Casimir bounds for Fe₇ as a sulfide-bridged trigonal prism with one end capped

Sites 1, 5, 6, 7 are Fe²⁺ (s = 2); sites 2, 3, 4 are Fe³⁺ (s = 5/2). H = Σ J Sᵢ·Sⱼ over 12 bonds (model values, cm⁻¹):
J = 300 on 2–3, 2–4, 3–4
J = 150 on 1–2, 1–3, 1–4, 2–5, 3–6, 4–7
J = 50 on 5–6, 5–7, 6–7
Bound E₀, the lowest of its 135,000 energies, by splitting H into solvable pieces.

Bounds are rounded outwards (lower ones down, upper ones up). Gaps, the slack and its shares come from the printed numbers.

If H is a sum of pieces, E₀ is at least the sum of their lowest eigenvalues. S(A) sums the spins on the sites A, so S(A)² = Σ s(s+1) + 2Σ Sᵢ·Sⱼ. Two such spins of sizes a and b, coupled to c (written a ⊗ b → c), have S(A)·S(B) = [c(c+1) − a(a+1) − b(b+1)]/2. Images are under the 6 symmetries generated by (3 4)(6 7) and (2 3)(5 6).

Minimizing each bond, E₀ ≥ −6×150×2×(5/2 + 1) − 3×300×(5/2)×(5/2 + 1) − 3×50×2×(2 + 1) = −15075. That would need S₂·S(1,3,4,5) = −2×7 − 2×8.75 = −31.5, below its minimum −25.

A star is a site with some of its neighbours. A linear program shares the couplings among stars:
  150 S₂·S(1,3,4,5) ≥ −150×(5/2)×(9 + 1) = −3750; likewise S₃·S(1,2,4,6) and S₄·S(1,2,3,7)
  25 S₅·S(6,7) ≥ −25×2×(4 + 1) = −250; likewise S₆·S(5,7) and S₇·S(5,6)
Pairs in several pieces get their full J: 2×150 = 300 on 2–3; 2×25 = 50 on 5–6 (and pairs equivalent by symmetry). So E₀ ≥ −3×3750 − 3×250 = −12000. No weights do better: ⟨Sᵢ·Sⱼ⟩ = −5 on 1–2, 1–3, 1–4, 2–5, 3–6, 4–7, 5–6, 5–7, 6–7; −7.5 on 2–3, 2–4, 3–4 obeys all such inequalities at this energy. But it makes S(1,2,3,4)² = 32.25 + 2×(−3×5 − 3×7.5) = −42.75, below its minimum 0.75.

Adding triangles and tetrahedra:
  75 S(1,2,3,4)² ≥ 75×(1/2)×(3/2) = 56.25
  75 S(2,3,4)² ≥ 75×(1/2)×(3/2) = 56.25
  25 S(5,6,7)² ≥ 0
  150 S₂·S₅ ≥ −150×2×(5/2 + 1) = −1050; likewise S₃·S₆ and S₄·S₇
Pairs in several pieces get their full J: 2×150 = 300 on 2–3 (and pairs equivalent by symmetry). Subtract the squares' s(s+1) terms, 150×6 + 450×8.75 = 4837.5. So E₀ ≥ 56.25 + 56.25 − 3×1050 − 4837.5 = −7875. Bicliques such as S(1,2)·S(3,4) gain nothing.

S(A)², S(B)² and S(A)·S(B) commute, so mixed pieces are solvable too, bonded or not:
  25 S(2…7)² ≥ 25×(1/2)×(3/2) = 18.75
  66 S₂·S(1,3,4,5) + 14 S(1,3,4,5)² is least at 5/2 ⊗ 5 → 5/2: 66×(−15) + 14×30 = −570 [3 images]
  −6 S₅·S(3,4,6,7) + 6 S(3,4,6,7)² is least at 2 ⊗ 1 → 3: −6×2 + 6×2 = 0 [3 images]
  10 S₂·S(3,4,5) + 2.5 S(3,4,5)² is least at 5/2 ⊗ 5 → 5/2: 10×(−15) + 2.5×30 = −75 [3 images]
  −28 S₅·S(1,3,4) + 7 S(1,3,4)² is least at 2 ⊗ 4 → 6: −28×8 + 7×20 = −84 [3 images]
  −61 S₅·S(3,4) + 19.5 S(3,4)² is least at 2 ⊗ 3 → 5: −61×6 + 19.5×12 = −132 [3 images]
Pairs in several pieces get their full J: 66 + 2×28 + 2×14 = 150 on 1–2; 28 − 28 = 0 on 1–5; 2×66 + 50 + 39 + 28 + 14 + 12 + 2×10 + 5 = 300 on 2–3; 66 + 50 + 2×12 + 10 = 150 on 2–5; 50 + 28 + 12 + 5 − 6 − 28 − 61 = 0 on 2–6; 50 + 12 − 2×6 = 50 on 5–6 (and pairs equivalent by symmetry). Subtract the squares' s(s+1) terms, 369×8.75 + 223.5×6 = 4569.75. So E₀ ≥ 18.75 − 3×570 − 3×75 − 3×84 − 3×132 − 4569.75 = −7134.

Any state's mean energy bounds E₀ from above. A collinear state with 3, 4, 5 down frustrates 1–2, 3–4, 6–7 and gives −2×1875 − 5×750 − 2×200 + 200 + 750 + 1875 = −5075. In a coupled state Sᵢ acts as gᵢS(A) (projection theorem), with g = 1 at first. Joining A to B adds the energy K times the product S(A)·S(B), where K = Σ J gᵢgⱼ over the bonds between them:
  Align S(1,7) to 4: g = 1/2.
  Align S(2,6) to 9/2: g = 4/9 for s = 2 and 5/9 for s = 5/2.
  S(2,6) with S₅, 9/2 ⊗ 2 → 5/2: product (8.75 − 24.75 − 6)/2 = −11, K = 150×(5/9) + 50×(4/9) = 950/9, energy −10450/9; g scales by (24.75 − 11)/8.75 = 11/7 and −4/7.
  S(2,5,6) with S₃, 5/2 ⊗ 5/2 → 1: product (2 − 8.75 − 8.75)/2 = −7.75, K = 300×(55/63) + 150×(44/63) = 1100/3, energy −8525/3; g scales by 1/2 and 1/2.
  S(1,7) with S(2,3,5,6), 4 ⊗ 1 → 5: product (30 − 20 − 2)/2 = 4, K = 150×(55/126)×(1/2) + 150×(1/2)×(1/2) + 50×(−2/7)×(1/2) + 50×(22/63)×(1/2) = 4525/63, energy 18100/63; g scales by (20 + 4)/30 = 4/5 and 1/5.
  S(1,2,3,5,6,7) with S₄, 5 ⊗ 5/2 → 5/2: product (8.75 − 30 − 8.75)/2 = −15, K = 2×150×(2/5) + 300×(11/126) + 300×(1/10) = 3700/21, energy −18500/7.
So E₀ ≤ −10450/9 − 8525/3 + 18100/63 − 18500/7 = −19075/3, with S = 5/2.

method | certified E₀ | relative gap to −6754.5
12 bonds | ≥ −15075.0 | 123%
+ 49 stars | ≥ −12000.0 | 78%
+ 6 triangles and tetrahedra | ≥ −7875.0 | 17%
+ 6 bicliques | ≥ −7875.0 | 17%
16 pieces as above | ≥ −7134.0 | 5.6%
best mixed pieces found (<0.1 s) | ≥ −7128.9 | 5.5%
SDP, ⟨O†O⟩ ≥ 0 for O linear in the spins (6 moments, <0.1 s) | ≥ −7859.8 | 16%
SDP, O quadratic (56 moments, <0.1 s) | ≥ −6896.2 | 2.1%
collinear | ≤ −5075.0 | 25%
coupled | ≤ −6358.3 | 5.9%
matrix-product state (80 multiplets kept, S = 3/2, 1 s) | ≤ −6754.5 | 0

Uncertified ⟨Sᵢ·Sⱼ⟩, averaged over images, in the matrix-product state (coupled state in brackets): −0.98 (−1.38) on 1–2, −3.59 (−3.19) on 2–3, −6.06 (−5.84) on 2–5, −2.37 (−1.59) on 5–6. The last split's slack, −6754.5 + 7134 = 379.5, divides among its pieces by how far their means in that state (from unrounded correlations) exceed their minima:
piece | mean | minimum | share with images
−61 S₅·S(3,4) + 19.5 S(3,4)² | −93.6 | −132 | 30%
66 S₂·S(1,3,4,5) + 14 S(1,3,4,5)² | −533.7 | −570 | 29%
−28 S₅·S(1,3,4) + 7 S(1,3,4)² | −60 | −84 | 19%
−6 S₅·S(3,4,6,7) + 6 S(3,4,6,7)² | 17.5 | 0 | 14%
10 S₂·S(3,4,5) + 2.5 S(3,4,5)² | −67.5 | −75 | 6%
25 S(2…7)² | 27.4 | 18.75 | 2%